Two-sided bounds on the three lowest singlet M = 1 levels of charges −1, −1, +4 with masses 1, 1, ∞ in a plane

Particles 1, 2 and 3 have charges −1, −1, +4 and masses 1, 1, ∞, and move in a continuous plane, with 1/r potentials. The first two are identical, with spin ½. With ħ = 1,
H = p₁²/2 + p₂²/2 − 4/r₁ − 4/r₂ + 1/r₁₂,
where r₁ and r₂ are measured from particle 3.
The singlet M = 1 sector has angular momentum 1 and symmetry in the positions of 1 and 2. Its continuum starts at E∞ = −32, the 1s energy of the pair (1, 3). Enclose its lowest levels E₁ ≤ E₂ ≤ E₃, relative to the binding energies Bₖ = E∞ − Eₖ.

Bounds and the final ranges are rounded outwards (lower ends down, upper ends up). Gaps, shortfalls and percentages in the text come from the printed numbers, unless stated otherwise.

Dropping the repulsion. Removing the positive term 1/r₁₂ lowers every level and leaves the hydrogenic energies −8/(n₁ − ½)² − 8/(n₂ − ½)², of which those with both particles above 1s lie in the continuum. So E₁ ≥ −35.556 (1s2p), E₂ ≥ −33.280 (1s3p), E₃ ≥ −32.654 (1s4p) and E₄ ≥ −32.396 (1s5p). These products are symmetrized. The radial functions begin 1s ∝ exp(−8r), 2p ∝ r exp(−(8/3)r), 3p ∝ r(1 − 1.07r) exp(−1.6r), 4p ∝ r(1 − 1.52r + 0.435r²) exp(−(8/7)r) and 5p ∝ r(1 − (16/9)r + 0.790r² − 0.0936r³) exp(−(8/9)r).

Bazley's projection. Part of the repulsion can be put back: summed over the lowest j of these states, Cauchy–Schwarz gives 1/r₁₂ ≥ Σ |m⟩(D⁻¹)ₘₙ⟨n| with Dₘₙ = ⟨m|r₁₂|n⟩. For 1s2p, 1s3p, 1s4p and 1s5p,
D ≈ [0.752, −0.277, −0.120, −0.0727; −0.277, 2.25, −0.684, −0.285; −0.120, −0.684, 4.50, −1.25; −0.0727, −0.285, −1.25, 7.50],
D⁻¹ ≈ [1.42, 0.203, 0.0783, 0.0345; 0.203, 0.502, 0.0918, 0.0363; 0.0783, 0.0918, 0.251, 0.0461; 0.0345, 0.0363, 0.0461, 0.143],
whose diagonal keeps 72%, 74%, 74% and 70% of their mean repulsions 1.98, 0.681, 0.341 and 0.204. Adding such a matrix, unrounded, to the j energies and diagonalizing gives the bounds below, for some of the j tried. States left out keep their energies, and are named in brackets where they set a bound.
j | up to | E₁ ≥ | E₂ ≥ | E₃ ≥ | E₄ ≥
1 | 1s2p | −34.227 | −33.280 (1s3p) | −32.654 (1s4p) | −32.396 (1s5p)
2 | 1s3p | −34.185 | −32.794 | −32.654 (1s4p) | −32.396 (1s5p)
3 | 1s4p | −34.173 | −32.782 | −32.396 (1s5p) | −32.394
4 | 1s5p | −34.169 | −32.778 | −32.395 | −32.265 (1s6p)
5 | 1s6p | −34.166 | −32.776 | −32.393 | −32.236
9 | 1s10p | −34.162 | −32.774 | −32.391 | −32.235

Temple and Lehmann. Take the bound on E₄ as ρ = −32.235. No level lies between E₃ and ρ, so (H − E₃)(H + 32.235) ≥ 0. Any ψ with ⟨H⟩ < −32.235 and variance σ² then gives E₃ ≥ ⟨H⟩ − σ²/(−32.235 − ⟨H⟩). Temple's bound uses the third Rayleigh–Ritz function, and Lehmann's the function that maximizes the right-hand side, among
ψ = [w₂P(Ω) + w₁P(Ω − 2)] exp(−8r₁ − 0.66r₂) + w₂P(Ω − 2) exp(−9.2r₁ − 9.2r₂) + (1 ↔ 2),
where wⱼ = xⱼ + iyⱼ, and each P(n) is a polynomial of degree n in r₁, r₂, r₁₂ (absent for n < 0). In a plane 1/r isn't square-integrable, so ‖Hψ‖ is finite only if the poles cancel. P is therefore restricted so that each term has the logarithmic slopes −8 in r₁, −8 in r₂ and 1 in r₁₂ at every contact where it doesn't vanish. The first that qualifies is, to three digits,
w₂(1 + r₁₂) exp(−8r₁ − 0.66r₂) + (1 ↔ 2).
For φ = w₂ exp(−8r₁ − 0.66r₂), with θᵢ the angle at particle i,
Hφ/φ ≈ −32.2178 − 3.01/r₂ + 1/r₁₂,
[H, r₁₂]φ/φ ≈ −2/r₁₂ + 8 cos θ₁ + 0.66 cos θ₂ + w₁/(w₂r₁₂),
so a factor 1 + r₁₂ cancels φ's pole at r₁₂ = 0. The table gives the Ritz upper bound, that function's variance, the two lower bounds, and the gap from Lehmann to Ritz.
Ω | terms | Ritz | σ² | Temple | Lehmann | gap/B₃ | seconds
2 | 5 | −31.34 | 91.8 | – | – | – | 0.2
3 | 13 | −32.293 | 2.95 | −84 | −32.42 | 0.35 | 0.5
4 | 34 | −32.333 | 2.78 | −61 | −32.397 | 0.18 | 0.8
5 | 69 | −32.351 | 1.35 | −44 | −32.393 | 0.12 | 1
6 | 121 | −32.358 | 0.484 | −36.3 | −32.391 | 0.092 | 3
7 | 193 | −32.360 | 0.131 | −33.5 | −32.386 | 0.072 | 5
8 | 288 | −32.360 | 0.0314 | −32.62 | −32.375 | 0.042 | 9
Up to Ω = 2 the Ritz value exceeds −32.235, so no lower bound is given. Interval arithmetic certifies −32.375 ≤ E₃ ≤ −32.360, and the upper bound gives the scale B₃ ≈ 0.360.

What mattered for E₃. With the space at Ω = 6 restricted in one way at a time, the unrounded bounds lie this far from the unrounded Ritz value at Ω = 8, in units of B₃:
restriction | terms | Ritz above | Lehmann below
full space | 121 | 0.0080 | 0.083
without exp(−9.2r₁ − 9.2r₂) | 96 | 0.019 | 0.092
only the factor w₂ | 96 | 0.0086 | 0.083
Lifting the cusp conditions, at the price of an infinite variance, takes the Ritz excess from 2.8 to 0.078 at Ω = 2 (12 terms), from 0.19 to 0.012 at Ω = 3 (28 terms), from 0.075 to 4.1e-4 at Ω = 4 (55 terms) and below zero at Ω = 5 (96 terms).

Level 2. The lower bound on E₃ now serves as ρ = −32.375, with
ψ = [w₂P(Ω) + w₁P(Ω − 2)] exp(−8r₁ − 2r₂) + w₂P(Ω − 2) exp(−9.2r₁ − 9.2r₂) + (1 ↔ 2). Its first term has Hφ/φ ≈ −34 − 1/r₂ + 1/r₁₂.
Ω | terms | Ritz | σ² | Temple | Lehmann | gap/B₂ | seconds
2 | 5 | −32.5448 | 3.81 | −55 | −34.2 | 2.4 | 0.1
3 | 13 | −32.6720 | 0.658 | −34.9 | −33.31 | 0.91 | 0.2
4 | 34 | −32.6998 | 0.0702 | −32.92 | −32.765 | 0.093 | 0.3
5 | 69 | −32.7024 | 0.0247 | −32.778 | −32.7108 | 0.012 | 0.6
6 | 121 | −32.70289 | 0.00142 | −32.7073 | −32.70345 | 8.0e-4 | 1
7 | 193 | −32.702927 | 2.62e-4 | −32.70373 | −32.703005 | 1.1e-4 | 3
8 | 288 | −32.7029306 | 2.35e-5 | −32.703003 | −32.702953 | 3.2e-5 | 8
So −32.702953 ≤ E₂ ≤ −32.7029306, and the upper bound gives the scale B₂ ≈ 0.7029.

Where the slack in E₂ is. By quadrature, each range of the larger distance holds these shares of the Ritz function's probability and variance:
max(r₁, r₂) | probability at Ω = 6 | σ² at Ω = 3 | σ² at Ω = 6
below 0.03 | < 0.1% | 0.1% | 2.3%
0.03 to 0.3 | 0.6% | 22.2% | 59.9%
0.3 to 3 | 47.7% | 71.6% | 31.8%
3 to 8 | 51.7% | 6.1% | 5.5%
above 8 | < 0.1% | < 0.1% | 0.5%

Level 1. The lower bound on E₂, rounded down, now serves as ρ = −32.71, with
ψ = [w₂P(Ω) + w₁P(Ω − 2)] exp(−8r₁ − 3.4r₂) + w₂P(Ω − 2) exp(−9.2r₁ − 9.2r₂) + (1 ↔ 2). Its first term has Hφ/φ ≈ −37.78 + 1.1/r₂ + 1/r₁₂.
Ω | terms | Ritz | σ² | Temple | Lehmann | gap/B₁ | seconds
1 | 1 | −33.37 | 12.1 | −52 | −52 | 9.7 | 0.03
2 | 5 | −33.86 | 1.24 | −35.0 | −34.53 | 0.35 | 0.05
3 | 13 | −33.9162 | 0.246 | −34.13 | −34.016 | 0.052 | 0.1
4 | 34 | −33.9205 | 0.0290 | −33.945 | −33.9289 | 0.0044 | 0.2
5 | 69 | −33.920826 | 0.001665 | −33.9223 | −33.92151 | 3.6e-4 | 0.4
6 | 121 | −33.920840 | 2.37e-4 | −33.92104 | −33.92096 | 6.2e-5 | 1
7 | 193 | −33.920841 | 5.91e-5 | −33.920890 | −33.920875 | 1.8e-5 | 2
8 | 288 | −33.920841 | 2.49e-5 | −33.920862 | −33.920856 | 7.8e-6 | 8
So −33.920856 ≤ E₁ ≤ −33.920841, and the upper bound gives the scale B₁ ≈ 1.921.

Uncertified moments of three trial functions for E₁:
function | Ritz, Ω = 3 | Lehmann, Ω = 3 | Ritz, Ω = 8
⟨r₁⟩ = ⟨r₂⟩ | 0.5744 | 0.5605 | 0.5853
⟨r₁₂⟩ | 1.029 | 1.002 | 1.051
⟨1/r₁₂⟩ | 1.339 | 1.357 | 1.327

Bazley's slack. At j = 9, with an eigenvector of about 0.988 1s2p − 0.15 1s3p − 0.040 1s4p − 0.019 1s5p + …, the bound E₁ ≥ −34.162 falls short of the best upper bound by 0.13 B₁. By the unrounded bounds, adding the single state 2s2p recovers 0.62% of the shortfall and 2s3p 0.053%. Adding 2p3s recovers under 0.001%. These gains needn't add, and these states together recover 0.74%.

What follows. Far out, the outer particle feels −3/r, so B = 4.5/ν² defines an effective quantum number ν. The last 3 columns show how far each lower bound falls short of the best upper one, divided by that level's scale.
k | Bₖ | ν | no repulsion | Bazley | Lehmann
1 | 1.920841 to 1.920856 | 1.530 to 1.531 | 0.85 | 0.13 | 7.8e-6
2 | 0.7029306 to 0.7029530 | 2.530 to 2.531 | 0.82 | 0.10 | 3.2e-5
3 | 0.360 to 0.375 | 3.46 to 3.54 | 0.82 | 0.086 | 0.042